Five particles with a power-law potential: the lowest level of each permutation symmetry

Five particles of equal mass move in the three-dimensional continuum at zero total momentum, with H = Σpᵢ²/2m + Σv(rᵢⱼ) over 10 pairs and v(r) = −1/√r. Units are ħ = m = 1. Functions of their positions are sorted by Young diagrams, from the symmetric [5] to the antisymmetric [1,1,1,1,1]. Bound the bottom E of the spectrum for each diagram. Which orderings follow?

Bounds and ranges are rounded outwards (lower ends down, upper ends up). Gaps come from the printed numbers.

Pairs. At zero total momentum H is the sum over pairs of ap² + v with a = 2/5 (Hall–Post), so an even pair is above that operator's lowest even level, and an odd pair above its lowest odd one (0 if there is none). These are at least −0.5946 and −0.3890. On average, even pairs outnumber odd ones by the diagram's content, Σ(column − row).
Stars. H is also half the sum, over each choice of a central particle, of the others moving independently around it in ap² + v with a = 1/4 (Lévy-Leblond). They must fill its levels as if each column of the diagram were one kind of fermion. Let Fₙ be the sum of the lowest n states; labels such as 1p count the levels within a partial wave. A column of length n then contributes [(5 − n)Fₙ + nFₙ₋₁]/2. The lowest states are at or above −0.6954 (1s) and −0.4550 (1p ×3).
diagram | content | even, odd pairs | pairs: E ≥
[5] | 10 | 10, 0 | −5.946
[4,1] | 5 | 7.5, 2.5 | −5.432
[3,2] | 2 | 6, 4 | −5.124
[3,1,1] | 0 | 5, 5 | −4.918
[2,2,1] | −2 | 4, 6 | −4.713
[2,1,1,1] | −5 | 2.5, 7.5 | −4.404
[1,1,1,1,1] | −10 | 0, 10 | −3.890
Stars beat pairs for none of these; for [1,1,1,1,1] they give 2.5 F₄ ≥ −5.151.

Upper bounds come from one determinant for each column, a product that has exactly that symmetry because the columns fill nested sets of oscillator orbitals, the lowest being exp(−r²/2s), filled in the order x, y, z, xx, xy, xz, yy, …. With Q quanta, their internal kinetic energy is (Q + 6)/2s, and their potential energy is a sum of Talmi integrals Iₖ, the means of v in the densities r²ᵏ exp(−r²/2s). As v is concave in r², any tangent α + λr² lies above it, and that solvable problem bounds E from the same side (envelope theory). The gap to the best lower bound is relative to the size of the lower bound.
diagram | Q | ⟨V⟩ | s | E ≤ | envelope: E ≤ | gap
[5] | 0 | 10I₀ | 1.56 | −5.772 | −4.893 | 2.9%
[4,1] | 1 | (15/2)I₀ + (5/2)I₁ | 2.03 | −5.180 | −4.415 | 4.6%
[3,2] | 2 | (23/4)I₀ + (7/2)I₁ + (3/4)I₂ | 2.55 | −4.712 | −4.039 | 8.0%
[3,1,1] | 2 | 5I₀ + 5I₁ | 2.57 | −4.670 | −4.039 | 5.0%
[2,2,1] | 3 | (7/2)I₀ + (11/2)I₁ + I₂ | 3.16 | −4.273 | −3.734 | 9.3%
[2,1,1,1] | 3 | (5/2)I₀ + (15/2)I₁ | 3.2 | −4.220 | −3.734 | 4.2%
[1,1,1,1,1] | 5 | (81/8)I₁ − (11/4)I₂ + (21/8)I₃ | 4.56 | −3.621 | −3.266 | 6.9%

What follows. The bounds order 17 of the 21 pairs of diagrams, through chains of these steps: [5] is below [4,1]; [4,1] is below [3,2], [3,1,1] and [2,2,1]; [3,2] and [3,1,1] are below [2,1,1,1]; [2,2,1] and [2,1,1,1] are below [1,1,1,1,1]. The step from [5] to [4,1] costs between 0.34 and 0.77.